Raising a lower bound with T1 and T2 operators, a few at a time: two C–C σ bonds of isopentane with its C2–C3 bond stretched to 2.45 Å

Isopentane (C₅H₁₂, SMILES CCC(C)C, with its heavy atoms numbered from the left), with its C2–C3 bond stretched from 1.53 to 2.45 Å. Bond lengths in Å: C1–C2 1.52. We keep 4 electrons in 4 atom-centred combinations of RHF/6-31G orbitals, and freeze the other 38. They are 1 = sp(C1→C2), 2 = sp(C2→C1), 3 = sp(C2→C3), 4 = sp(C3→C2).

Let a_p and b_p remove an up and a down electron from orbital p, and E_pq = a_p†a_q + b_p†b_q. Then H = Σ h_pq E_pq + ½ Σ (pq|rs) (E_pq E_rs − δ_qr E_ps) is defined by these rounded integrals, with h_pq = h_qp and (pq|rs) = (qp|rs) = (rs|pq). Any others are set to zero. That can drop small repulsion integrals. With that and the rounding, this H is only a model of the active space. Energies are in millihartree.
h11 = −1448, h22 = −1703, h33 = −1573, h44 = −1108, h12 = −455, h13 = −8, h14 = −6, h23 = −96, h24 = −6, h34 = −107
(11|11) = 781, (11|22) = 483, (11|33) = 341, (11|44) = 190, (22|22) = 795, (22|33) = 571, (22|44) = 244, (33|33) = 618, (33|44) = 307, (44|44) = 632
(12|12) = 13, (13|13) = 4, (23|23) = 55, (34|34) = 9
(11|12) = 15, (11|13) = −23, (11|14) = −7, (11|23) = 7, (11|24) = 4, (11|34) = −6, (22|12) = 18, (22|14) = −2, (22|23) = 13, (22|24) = 4, (22|34) = −19, (33|12) = −2, (33|13) = 14, (33|23) = 25, (33|34) = −7, (44|13) = 8, (44|14) = 2, (44|23) = 14, (44|24) = −3, (44|34) = −9
(12|13) = −2, (12|23) = 3, (14|23) = 2, (23|24) = −5, (23|34) = 2

E₀ is the lowest energy of this finite-basis H for 4 electrons with total spin 0. ⟨H⟩ is linear in the moments γ_pq = ⟨E_pq⟩ and Γ(pq|rs) = ⟨E_pq E_rs⟩ − δ_qr γ_ps, the spin-free one- and two-electron reduced density matrices (RDMs). As H is real, we can take the state to be real, with γ_pq = γ_qp and Γ(pq|rs) = Γ(rs|pq) = Γ(qp|sr). Minimizing ⟨H⟩ over all values of the moments that meet a chosen set of necessary conditions is a semidefinite program, and gives a lower bound (the variational 2-RDM method, or bootstrap).

Our operators are the excitations E_pq, the triplet excitations M_pq = √6 b_p†a_q, the singlet pairs S_pq = b_q a_p + b_p a_q, the triplet pairs T_pq = √6 a_q a_p, the hole pairs S† and T†, and c_p = √2 a_p and c†. The square roots only clear fractions. Averaging a state over all directions of its spin leaves γ and Γ unchanged, so we always do so, for trial states too. Then γ and Γ determine the averages of our operators' products, through ⟨a_p†a_q⟩ = γ_pq/2, ⟨a_p†b_r†b_s a_q⟩ = [2Γ(pq|rs) + Γ(ps|rq)]/6 and ⟨a_p†a_r†a_s a_q⟩ = [Γ(pq|rs) − Γ(ps|rq)]/6, and the same with a and b exchanged.

The N-representability conditions that we impose are:
- Sum rules, two for the number of electrons and one for the total spin: Σ γ_pp = 4, Σ_r Γ(pq|rr) = 3γ_pq and Σ_r Γ(pr|rq) = 0.
- The square O†O has ⟨O†O⟩ ≥ 0 for every real combination O of the operators in a chosen basis, so that their moment matrix ⟨A†B⟩ is positive semidefinite. It has a block for each type of operator, and the constant 1 counts as type E. Complete blocks give the P (S, T), Q (S†, T†) and G (E, M) conditions.

For a cubic operator O, the three-body terms cancel in the anticommutator {O†, O} = O†O + OO†, which we take as its square. So ⟨{O†, O}⟩ ≥ 0 is one more condition on the same moments (Erdahl). Cubic operators in the basis get blocks of their own, with entries ⟨{A†, B}⟩. The blocks Ec and Ma hold the products E_pq c_r (spin 1/2) and M_pq a_r (spin 3/2), and if complete they give the T2 condition. Sc and Ta hold S_pq c_r (spin 1/2) and T_pq a_r (spin 3/2), and give T1. Not all are independent, as S_pq c_r + S_qr c_p + S_rp c_q = 0.

This H is small enough to diagonalize, so we do that first. To make a trial state, we take the main kets of the exact lowest state, and optimize and round their amplitudes. This trial state, which we don't normalize, gives an upper bound. In its kets, pq creates the singlet pair a_p†b_q† + a_q†b_p†, and pp creates a_p†b_p†.
ψ = 500|12 34⟩ + 412|11 34⟩ + 411|22 34⟩ + 299|12 33⟩ + 276|11 33⟩ + 271|12 44⟩ + 257|22 44⟩ + 230|22 33⟩ + 202|11 44⟩ − 30|14 33⟩ − 26|14 22⟩ + 22|14 23⟩ − 18|24 33⟩ + 15|11 24⟩ + 14|13 44⟩ − 10|33 44⟩ − 9|13 22⟩ + 9|23 44⟩ − 7|11 22⟩
Its energy is U ≈ −4609.956, and its correlation energy, counted from the determinant of its most occupied natural orbitals, is 58. The orbitals hold 1.00, 1.00, 1.02 and 0.98 electrons. By the gap we mean U minus the lower bound, and by a gain or loss a rise or fall of the lower bound. We also use E₀ to judge our progress and decide when to stop.

We start with every linear and quadratic operator in the basis. The bound is then −4611.223.

At each step we look for single operators or small groups that would rule out the current minimizer, and shortlist them, mainly by cheap estimates that use ψ. We try each candidate by solving again, and keep the one that raises the bound most per operator. Those that we show or work through are picked afterwards: the winner, and a sample that favours large gains and violations. Choices are made before rounding, and ties or very near ties are broken arbitrarily. Gains, losses and computed bounds follow from the rounded gaps, so a very small gain or loss shows as zero. Moments, matrix entries, weights and other diagnostics are each rounded from unrounded values, so they can disagree in the last digits, or show as zero when small. Numbers are computed in floating point unless they are called proved. Proved bounds are rounded outwards, and the windows between them come from the printed numbers, as do percentages. By the minimizer we mean the optimal moments, taken near their analytic centre if they aren't unique.

The dual solution is a certificate: it writes ⟨H⟩ as the bound plus nonnegative terms, such as weighted squares. A term's slack is its value in ψ, so the slacks add up to the gap and show where the bound, or ψ, falls short. In a tight certificate, an operator's square can therefore have a large weight only if the operator nearly annihilates ψ. A certificate's split into squares isn't unique, so squares that we quote in different places can come from different splits.

Step 1. The gap is 1.267. We try 22 candidates, and show 10.
Slack in each block or other part of the certificate, leaving out any that rounds to zero: E 0.56, M 0.44, S 0.11, S† 0.10, T 0.03, T† 0.03.
(a) The minimizer has Γ(23|32) = −0.545 (−0.529 in ψ; coefficient 55 in ⟨H⟩, counting every term with this moment). For A = S23c1, B = S13c2 and C = S44c2,
⟨{A†, A}⟩ = 4 − 2γ11 − 2γ22 − 2γ33 + Γ(11|22) + Γ(11|33) + 2Γ(22|33) + 2Γ(23|32) = 0.495
⟨{A†, B}⟩ = −2 + γ11 + γ22 + γ33 − Γ(11|33) + Γ(12|21) − Γ(13|31) − Γ(22|33) − Γ(23|32) = 0.5852, ⟨{B†, B}⟩ = 4 − 2γ11 − 2γ22 − 2γ33 + Γ(11|22) + 2Γ(11|33) + 2Γ(13|31) + Γ(22|33) = 0.678
⟨{A†, C}⟩ = −2Γ(14|34) = 0.02, ⟨{B†, C}⟩ = 4Γ(14|34) = −0.04, ⟨{C†, C}⟩ = 8 − 4γ22 − 8γ44 + 4Γ(22|44) + 4Γ(44|44) = 1.12
So O = A − 0.9B − 0.05C has ⟨{O†, O}⟩ = −0.012, against 0.0027 in ψ.
Adding S13c2, S23c1 and S44c2 gains 0.477, though none of them helps alone.
(b) The minimizer has Γ(34|43) = 0.7432 (0.7399 in ψ; coefficient 9 in ⟨H⟩) and Γ(13|31) = −0.478 (−0.493 in ψ; coefficient 4 in ⟨H⟩). For A = M33a4 and B = M11a4,
⟨{A†, A}⟩ = 3γ33 − 3Γ(33|33) − Γ(33|44) − 2Γ(34|43) = 0.0008
⟨{A†, B}⟩ = −Γ(11|33) − 2Γ(13|31) = −0.092, ⟨{B†, B}⟩ = 3γ11 − 3Γ(11|11) − Γ(11|44) − 2Γ(14|41) = 1.85
So O = A + 0.05B has ⟨{O†, O}⟩ = −0.0038, against 0.0021 in ψ.
Adding M11a4 and M33a4 gains 0.188, though neither helps alone.
Gains from other candidates: E14c4 and E23c4 → 0.129; E41c2, E42c1 and E43c2 → 0.213; M11a4 and M22a4 → 0.188; M21a2, M31a3 and M32a4 → 0.415; M22a4 and M33a4 → 0.188; S14c3 and S44c2 → 0.118; S23c4, S24c3 and S33c1 → 0.415; S23c4 and S33c1 → 0.157.
We keep S13c2, S23c1 and S44c2.

Step 2. The gap is 0.790. We try 23 candidates, and show 8.
Terms with most slack, taking at most one from each block: the square of S23c1 − 0.88 S13c2 − 0.05 S44c2 with weight 66 has 0.19; the square of E33 + 0.5 E22 + 0.45 E11 − 1.93 + … with weight 231 has 0.14.
(a) The minimizer has Γ(14|23) = 0.017 (0.006 in ψ; coefficient 4 in ⟨H⟩). For A = S33c4, B = S44c2 and C = S23c1,
⟨{A†, A}⟩ = 8 − 8γ33 − 4γ44 + 4Γ(33|33) + 4Γ(33|44) = 0.0066
⟨{A†, B}⟩ = −4Γ(23|43) = −0.083, ⟨{B†, B}⟩ = 8 − 4γ22 − 8γ44 + 4Γ(22|44) + 4Γ(44|44) = 1.12
⟨{A†, C}⟩ = 2Γ(14|23) = 0.033, ⟨{B†, C}⟩ = −2Γ(14|34) = 0.02, ⟨{C†, C}⟩ = 4 − 2γ11 − 2γ22 − 2γ33 + Γ(11|22) + Γ(11|33) + 2Γ(22|33) + 2Γ(23|32) = 0.51
So O = A + 0.08B − 0.07C has ⟨{O†, O}⟩ = −0.0019, against 0.0017 in ψ.
Adding S33c4 gains 0.051.
(b) The minimizer has Γ(23|32) = −0.534 (−0.529 in ψ; coefficient 55 in ⟨H⟩). For A = S23c1, B = S13c2, C = S22c4 and D = S44c2,
⟨{A†, A}⟩ = 4 − 2γ11 − 2γ22 − 2γ33 + Γ(11|22) + Γ(11|33) + 2Γ(22|33) + 2Γ(23|32) = 0.5139
⟨{A†, B}⟩ = −2 + γ11 + γ22 + γ33 − Γ(11|33) + Γ(12|21) − Γ(13|31) − Γ(22|33) − Γ(23|32) = 0.5802, ⟨{B†, B}⟩ = 4 − 2γ11 − 2γ22 − 2γ33 + Γ(11|22) + 2Γ(11|33) + 2Γ(13|31) + Γ(22|33) = 0.6588
⟨{A†, C}⟩ = 2Γ(14|32) = −0.873, ⟨{B†, C}⟩ = −2Γ(12|34) − 2Γ(14|32) = −0.948, ⟨{C†, C}⟩ = 8 − 8γ22 − 4γ44 + 4Γ(22|22) + 4Γ(22|44) = 1.76
⟨{A†, D}⟩ = −2Γ(14|34) = 0.021, ⟨{B†, D}⟩ = 4Γ(14|34) = −0.042, ⟨{C†, D}⟩ = 4γ24 − 4Γ(22|24) − 4Γ(24|44) = −0.03, ⟨{D†, D}⟩ = 8 − 4γ22 − 8γ44 + 4Γ(22|44) + 4Γ(44|44) = 1.12
So O = A − 0.75B + 0.1C − 0.04D has ⟨{O†, O}⟩ = −0.0028, against 0.0013 in ψ.
Adding S22c4 gains 0.167.
Gains from other candidates: S11c4 → 0.148; S14c3 → 0.012; S14c3, S22c4 and S33c4 → 0.317; S22c4 and S33c4 → 0.247; S23c4 → 0.025; S34c2 → 0.026.
We keep S22c4, which takes three electrons from sp(C2→C1) and sp(C3→C2).

In tables, O combines the new operators, and perhaps some already in the basis, so that its square has a negative average at the minimizer.

Step 3. The gap is 0.623. We try 24 candidates, and show 9.
The minimizer has Γ(22|33) = 0.997 (1.001 in ψ) and γ24 = −0.014 (−0.008 in ψ; coefficient −12 in ⟨H⟩). For A = S23c1, B = S13c2, C = S13c4 and D = S44c2,
⟨{A†, A}⟩ = 4 − 2γ11 − 2γ22 − 2γ33 + Γ(11|22) + Γ(11|33) + 2Γ(22|33) + 2Γ(23|32) = 0.5276
⟨{A†, B}⟩ = −2 + γ11 + γ22 + γ33 − Γ(11|33) + Γ(12|21) − Γ(13|31) − Γ(22|33) − Γ(23|32) = 0.5801, ⟨{B†, B}⟩ = 4 − 2γ11 − 2γ22 − 2γ33 + Γ(11|22) + 2Γ(11|33) + 2Γ(13|31) + Γ(22|33) = 0.6434
⟨{A†, C}⟩ = γ24 + Γ(12|41) − Γ(23|34) − Γ(24|33) = −0.0630, ⟨{B†, C}⟩ = −2γ24 + Γ(11|24) + Γ(24|33) = −0.0088, ⟨{C†, C}⟩ = 4 − 2γ11 − 2γ33 − 2γ44 + 2Γ(11|33) + Γ(11|44) + 2Γ(13|31) + Γ(33|44) = 0.8036
⟨{A†, D}⟩ = −2Γ(14|34) = 0.0197, ⟨{B†, D}⟩ = 4Γ(14|34) = −0.0394, ⟨{C†, D}⟩ = −2Γ(12|34) − 2Γ(14|32) = −0.9407, ⟨{D†, D}⟩ = 8 − 4γ22 − 8γ44 + 4Γ(22|44) + 4Γ(44|44) = 1.125
So O = A − 0.9B + 0.5C + 0.38D has ⟨{O†, O}⟩ = −0.0027, against 0.0051 in ψ.
Adding S13c4 gains 0.054.
Other candidates:
add | O | ⟨{O†, O}⟩ | in ψ | gain
S11c4 | S22c4 − 0.9 S11c4 + 0.3 S13c2 + 0.1 S44c2 | −0.0032 | 0.00094 | 0.075
S14c2, S23c4, S33c1, S44c3 | S44c3 + 0.6 S23c4 + 0.46 S33c1 − 0.07 S14c2 | −0.0063 | 0.0038 | 0.195
S14c2, S44c3 | S23c1 + S44c3 − 0.77 S13c2 − 0.1 S14c2 + 0.1 S22c4 − 0.06 S44c2 | −0.0018 | 0.0042 | 0.036
S14c3 | S23c1 + 0.9 S14c3 − 0.8 S13c2 + 0.68 S44c2 + 0.1 S22c4 | −0.0087 | 0.0049 | 0.048
S24c3 | S23c1 − 0.8 S13c2 + 0.07 S22c4 − 0.04 S44c2 − 0.03 S24c3 | −0.00090 | 0.00062 | 0.028
S33c1, S33c2, S33c4, S34c1 | S44c2 − 0.7 S33c4 − 0.6 S33c2 − 0.3 S34c1 + 0.1 S23c1 + 0.06 S33c1 | −0.0085 | 0.0029 | 0.364
S33c4 | S33c4 − 0.2 S23c1 + 0.1 S44c2 − 0.07 S22c4 | −0.0029 | 0.0032 | 0.080
S34c2 | S23c1 − 0.8 S13c2 + 0.07 S22c4 − 0.04 S44c2 + 0.02 S34c2 | −0.00089 | 0.00085 | 0.027
We keep S33c1, S33c2, S33c4 and S34c1. To see why S44c2 and S34c1 go together, note that (S44c2)†|11 33⟩ = (S34c1)†|12 34⟩. These kets have amplitudes 276 and 500 in ψ, so they cancel in the adjoint of S44c2 − 0.55 S34c1. Its square averages to 0.027 in ψ, against 1.1 for S44c2 alone. The new certificate has S34c1 in the square of S44c2 − 0.5 S33c2 + 0.47 S23c1 − 0.34 S34c1 + 0.07 S33c1 + …, with weight 39, and its cross terms with S34c1 supply −7.7 of the coefficient −14 of Γ(33|34) in ⟨H⟩.

Step 4. The gap is 0.259. We try 23 candidates.
Terms with most slack: the square of E11 − E22 − 0.85 E12 + 0.81 E21 + … with weight 136 has 0.06; the square of S12† + 0.89 S33† + 0.82 S22† + 0.7 S34† + … with weight 21 has 0.024; the square of M44 + 0.98 M11 − 0.84 M43 − 0.76 M12 + … with weight 6.6 has 0.021.
As a check, we then solve for each operator not yet in block Sc, with these gains: S11c2 → 0.049; S11c3 → 0.008; S11c4 → 0.053; S12c3 → 0.000; S12c4 → 0.005; S13c4 → 0.024; S14c2 → 0.007; S14c3 → 0.024; S22c1 → 0.017; S22c3 → 0.008; S23c4 → 0.010; S24c1 → 0.003; S24c3 → 0.013; S34c2 → 0.010; S44c1 → 0.018; S44c3 → 0.016.
The best of these is also the best of our candidates. We keep S11c4, which takes three electrons from sp(C1→C2) and sp(C3→C2). Note that (S11c4)†|22 34⟩ = (S22c4)†|11 34⟩. These kets have amplitudes 411 and 412 in ψ, so they cancel in the adjoint of S11c4 − S22c4. Its square averages to 0.026 in ψ, against 1.6 for S11c4 alone. The new certificate has S11c4 in the square of S22c4 − 0.92 S11c4 + 0.32 S13c2 + 0.05 S34c1 + …, with weight 14, and its cross terms with S11c4 supply 2.5 of the coefficient 16 of Γ(13|44) in ⟨H⟩.

Step 5. The gap is 0.206. We try 22 candidates, and show 7.
The minimizer has γ13 = 0.0049 (0.0058 in ψ; coefficient −16 in ⟨H⟩) and Γ(12|23) = 0.0366 (0.0345 in ψ; coefficient 6 in ⟨H⟩). For A = S11c2, B = S23c1, C = S13c2 and D = S11c4,
⟨{A†, A}⟩ = 8 − 8γ11 − 4γ22 + 4Γ(11|11) + 4Γ(11|22) = 0.00248
⟨{A†, B}⟩ = 2γ13 − 2Γ(11|13) − 2Γ(12|23) − 2Γ(13|22) = −0.03434, ⟨{B†, B}⟩ = 4 − 2γ11 − 2γ22 − 2γ33 + Γ(11|22) + Γ(11|33) + 2Γ(22|33) + 2Γ(23|32) = 0.5234
⟨{A†, C}⟩ = −4γ13 + 4Γ(11|13) + 2Γ(13|22) = −0.03651, ⟨{B†, C}⟩ = −2 + γ11 + γ22 + γ33 − Γ(11|33) + Γ(12|21) − Γ(13|31) − Γ(22|33) − Γ(23|32) = 0.5795, ⟨{C†, C}⟩ = 4 − 2γ11 − 2γ22 − 2γ33 + Γ(11|22) + 2Γ(11|33) + 2Γ(13|31) + Γ(22|33) = 0.6474
⟨{A†, D}⟩ = −4γ24 + 4Γ(11|24) = 0.0433, ⟨{B†, D}⟩ = −2Γ(12|43) − 2Γ(13|42) = −0.779, ⟨{C†, D}⟩ = 2Γ(13|42) = −0.836, ⟨{D†, D}⟩ = 8 − 8γ11 − 4γ44 + 4Γ(11|11) + 4Γ(11|44) = 1.57
So O = A + 0.5B − 0.34C + 0.04D has ⟨{O†, O}⟩ = −0.00082, against 0.00042 in ψ.
Adding S11c2 gains 0.023.
Other candidates:
add | O | ⟨{O†, O}⟩ | in ψ | gain
M21a2, M31a3, M41a2 | M41a2 − 0.4 M21a2 + 0.03 M31a3 | −0.00062 | 0.00074 | 0.012
S13c4 | S33c4 + 0.76 S13c4 + 0.44 S34c1 − 0.09 S13c2 − 0.07 S22c4 | −0.00054 | 0.00016 | 0.013
S23c4 | S44c2 − 0.66 S33c2 − 0.6 S23c4 − 0.4 S33c1 − 0.23 S34c1 | −0.0030 | 0.0027 | 0.015
S24c3 | S44c2 + 0.8 S33c4 − 0.52 S33c2 − 0.3 S24c3 − 0.28 S34c1 − 0.17 S33c1 | −0.0022 | 0.0019 | 0.019
S44c1 | S44c2 + 0.5 S33c1 − 0.5 S44c1 − 0.48 S33c2 − 0.38 S34c1 | −0.0029 | 0.0046 | 0.027
S44c3 | S44c3 + 0.9 S33c4 + 0.33 S44c2 − 0.16 S34c1 | −0.0029 | 0.0012 | 0.022
We keep S44c1, which takes three electrons from sp(C1→C2) and sp(C3→C2).

Step 6. The gap is 0.179. We try 23 candidates, and show 7.
Slack by part: E 0.077, M 0.019, S 0.017, S† 0.020, T 0.007, T† 0.007, Sc 0.032.
(a) The minimizer has γ13 = 0.0042 (0.0058 in ψ; coefficient −16 in ⟨H⟩) and Γ(12|23) = 0.0370 (0.0345 in ψ; coefficient 6 in ⟨H⟩). For A = S11c2, B = S23c1, C = S13c2 and D = S11c4,
⟨{A†, A}⟩ = 8 − 8γ11 − 4γ22 + 4Γ(11|11) + 4Γ(11|22) = 0.00247
⟨{A†, B}⟩ = 2γ13 − 2Γ(11|13) − 2Γ(12|23) − 2Γ(13|22) = −0.03428, ⟨{B†, B}⟩ = 4 − 2γ11 − 2γ22 − 2γ33 + Γ(11|22) + Γ(11|33) + 2Γ(22|33) + 2Γ(23|32) = 0.5238
⟨{A†, C}⟩ = −4γ13 + 4Γ(11|13) + 2Γ(13|22) = −0.03655, ⟨{B†, C}⟩ = −2 + γ11 + γ22 + γ33 − Γ(11|33) + Γ(12|21) − Γ(13|31) − Γ(22|33) − Γ(23|32) = 0.5792, ⟨{C†, C}⟩ = 4 − 2γ11 − 2γ22 − 2γ33 + Γ(11|22) + 2Γ(11|33) + 2Γ(13|31) + Γ(22|33) = 0.6464
⟨{A†, D}⟩ = −4γ24 + 4Γ(11|24) = 0.0428, ⟨{B†, D}⟩ = −2Γ(12|43) − 2Γ(13|42) = −0.779, ⟨{C†, D}⟩ = 2Γ(13|42) = −0.835, ⟨{D†, D}⟩ = 8 − 8γ11 − 4γ44 + 4Γ(11|11) + 4Γ(11|44) = 1.57
So O = A + 0.5B − 0.33C + 0.04D has ⟨{O†, O}⟩ = −0.00066, against 0.00054 in ψ.
Adding S11c2 gains 0.022.
(b) For A = M41a2, B = M32a4 and C = M11a3,
⟨{A†, A}⟩ = 3γ44 + Γ(11|22) − 2Γ(11|44) − Γ(12|21) − Γ(14|41) − 2Γ(22|44) − Γ(24|42) = 0.00100
⟨{A†, B}⟩ = 3Γ(14|34) = −0.0282, ⟨{B†, B}⟩ = 3γ33 − 2Γ(22|33) + Γ(22|44) − Γ(23|32) − Γ(24|42) − 2Γ(33|44) − Γ(34|43) = 0.84
⟨{A†, C}⟩ = −Γ(13|24) − 2Γ(14|23) = −0.0258, ⟨{B†, C}⟩ = 0, ⟨{C†, C}⟩ = 3γ11 − 3Γ(11|11) − Γ(11|33) − 2Γ(13|31) = 1.69
So O = A + 0.03B + 0.02C has ⟨{O†, O}⟩ = −0.00029, against 0.00050 in ψ.
Adding M11a3, M32a4 and M41a2 gains 0.003, though none of them helps alone.
Gains from other candidates: M21a2, M31a3 and M41a2 → 0.013; S13c4 → 0.019; S22c3 → 0.009; S23c4, S24c3 and S44c3 → 0.054; S44c3 → 0.018.
We keep S11c2, which takes three electrons from sp(C1→C2) and sp(C2→C1). The new certificate has S11c2 in the square of S11c2 + 0.22 S33c4 + 0.19 S23c1 + 0.13 S11c4 + …, with weight 48.

Step 7. The gap is 0.157. We try 21 candidates, and show 7.
add | O | ⟨{O†, O}⟩ | in ψ | gain
M31a2, M41a2, M43a4 | M41a2 − 0.3 M31a2 − 0.3 M43a4 | −0.00057 | 0.00053 | 0.008
S13c4 | S13c4 + 0.59 S34c1 − 0.17 S44c1 + 0.16 S33c1 − 0.15 S33c2 − 0.05 S11c4 | −0.00051 | 0.00035 | 0.032
S14c3 | S14c3 + 0.4 S34c1 + 0.17 S44c1 − 0.16 S33c1 + 0.16 S33c2 + 0.05 S11c4 | −0.00053 | 0.00035 | 0.032
S22c1 | S11c2 + 0.5 S23c1 − 0.44 S22c1 − 0.35 S13c2 + 0.05 S11c4 | −0.0012 | 0.00095 | 0.027
S23c4 | S23c1 − 0.82 S13c2 − 0.14 S23c4 − 0.096 S33c1 + 0.063 S11c4 − 0.027 S34c1 | −0.00010 | 0.00034 | 0.007
S34c2 | S11c2 + 0.69 S23c1 − 0.47 S13c2 − 0.13 S33c1 + 0.08 S34c2 + 0.06 S22c4 | −0.00020 | 0.00047 | 0.007
S44c3 | S33c4 + S44c3 + 0.33 S44c2 − 0.16 S34c1 | −0.0032 | 0.0011 | 0.020
We keep S13c4, which takes three electrons from sp(C1→C2), sp(C2→C3) and sp(C3→C2). Note that S13c4|12 34⟩ = −0.5 S34c1|12 34⟩ and S13c4|14 23⟩ = −0.5 S34c1|12 34⟩. In ψ, |12 34⟩ and |14 23⟩ have amplitudes 500 and 22, so they cancel in S13c4 + 0.52 S34c1. Its square averages to 0.0047 in ψ, against 0.81 for S13c4 alone. The new certificate has S13c4 in the square of S13c4 + 0.79 S23c1 − 0.65 S13c2 + 0.48 S34c1 + …, with weight 72.

Step 8. The gap is 0.125. We try 16 candidates, and show 9.
Terms with most slack: the square of E22 + 0.6 E12 − 0.6 E21 − 0.87 + … with weight 244 has 0.045; the square of S11c2 + 0.34 S33c4 − 0.33 S44c2 − 0.33 S13c4 + … with weight 53 has 0.017.
add | O | ⟨{O†, O}⟩ | in ψ | gain
S11c3 | S11c2 + 0.5 S33c4 − 0.07 S13c4 + 0.04 S13c2 + 0.01 S11c3 | −0.00021 | 0.00011 | 0.016
S12c4 | S11c2 + 0.5 S33c4 − 0.07 S13c4 + 0.04 S13c2 + 0.01 S12c4 | −0.00028 | 0.000064 | 0.020
S14c2 | S11c2 + 0.5 S33c4 − 0.07 S13c4 + 0.04 S13c2 − 0.02 S14c2 | −0.00026 | 0.000068 | 0.019
S22c1 | S11c2 + 0.49 S23c1 − 0.33 S13c2 − 0.3 S22c1 + 0.04 S11c4 | −0.00067 | 0.00044 | 0.010
S22c3 | S11c2 + 0.5 S33c4 − 0.07 S13c4 + 0.04 S13c2 + 0.01 S22c3 | −0.00023 | 0.00013 | 0.019
S23c4 | S22c4 − 0.91 S11c4 + 0.276 S13c2 + 0.25 S23c4 + 0.18 S33c1 + 0.09 S33c2 | −0.00018 | 0.00048 | 0.010
S24c1 | S11c2 + 0.5 S33c4 − 0.06 S13c4 + 0.04 S13c2 − 0.02 S24c1 | −0.00024 | 0.000091 | 0.020
S34c2 | S11c2 + 0.68 S23c1 − 0.47 S13c2 − 0.13 S33c1 + 0.085 S34c2 + 0.06 S22c4 | −0.00026 | 0.00035 | 0.009
S44c3 | S44c3 + 0.6 S44c2 − 0.3 S33c2 − 0.2 S34c1 | −0.0012 | 0.0010 | 0.008
We keep S12c4, which takes three electrons from sp(C1→C2), sp(C2→C1) and sp(C3→C2).

Step 9. The gap is 0.105. We try 17 candidates, and show 8.
add | O | ⟨{O†, O}⟩ | in ψ | gain
S11c3, S22c1 | S22c1 + 0.24 S33c1 − 0.24 S44c1 + 0.1 S11c3 − 0.023 S12c4 − 0.016 S34c1 | −0.00035 | 0.00021 | 0.023
S14c2 | S22c4 − 0.91 S11c4 + 0.42 S14c2 + 0.27 S13c2 + 0.2 S12c4 + 0.1 S33c2 | −0.00033 | 0.00041 | 0.003
S22c1, S22c3 | S22c1 − 0.3 S11c2 + 0.24 S33c1 − 0.24 S44c1 + 0.08 S22c3 − 0.02 S34c1 | −0.00060 | 0.00031 | 0.024
S22c3 | (no short one found with round coefficients and a sizeable violation) | – | – | 0.013
S23c4 | S44c2 − 0.69 S33c2 + 0.44 S13c4 − 0.3 S23c4 − 0.16 S33c1 + 0.07 S13c2 | −0.00032 | 0.00049 | 0.013
S23c4, S24c3 | S23c4 + 0.9 S33c4 − 0.69 S24c3 + 0.23 S44c1 + 0.1 S33c2 − 0.04 S12c4 | −0.00046 | 0.00062 | 0.015
S24c1 | S22c4 − 0.91 S11c4 − 0.42 S24c1 + 0.27 S13c2 − 0.22 S12c4 + 0.1 S33c2 | −0.00033 | 0.00041 | 0.003
S44c3 | S44c3 + 0.7 S33c4 + 0.49 S44c2 + 0.26 S13c4 − 0.24 S33c2 | −0.0012 | 0.00067 | 0.005
We keep S22c3, which takes three electrons from sp(C2→C1) and sp(C2→C3).

With 14 operators added, the bound is −4610.048 and the gap is 0.092. We stop here, because little is left to gain in this way.

Gains from completing one block: Ec → 0.073; Ma → 0.028; Sc → 0.028; Ta → 0.000.
Completing every cubic block would leave a gap of 0.018.

The sum-of-squares certificate for the conditions that we chose, rounded to rational numbers and verified in exact arithmetic, proves E₀ ≥ −4610.048. These are some of its main squares:
weight | operator | slack
116 | S12 − 0.63 S22 − 0.56 S11 + 0.14 S23 + … | 0.004
82 | S13c4 − 0.64 S11c2 + 0.46 S34c1 + 0.34 S44c2 + … | 0.003
67 | S23c1 − 0.69 S13c2 + 0.42 S11c2 − 0.38 S33c4 + … | 0.010
34 | S11c2 + 0.58 S44c2 − 0.57 S22c4 + 0.54 S11c4 + … | 0.003
16 | S33c4 + 0.82 S22c4 − 0.76 S11c4 + 0.47 S33c2 + … | 0.002
5.2 | S44c2 + 0.86 S22c4 − 0.77 S11c4 − 0.5 S33c2 + … | 0.003
Note that S33c2|12 33⟩ = S44c2|12 44⟩. These kets have amplitudes 299 and 271 in ψ, so they cancel in S33c2 − 1.1 S44c2. Its square averages to 0.062 in ψ, against 0.93 for S33c2 alone.

With the trial state, we have proved −4610.048 ≤ E₀ ≤ −4609.956, a window of 0.092, or 0.16% of ψ's correlation energy. Our earlier diagonalization gave E₀ ≈ −4609.974, so the lower bound is off by 0.074 and the upper by 0.018.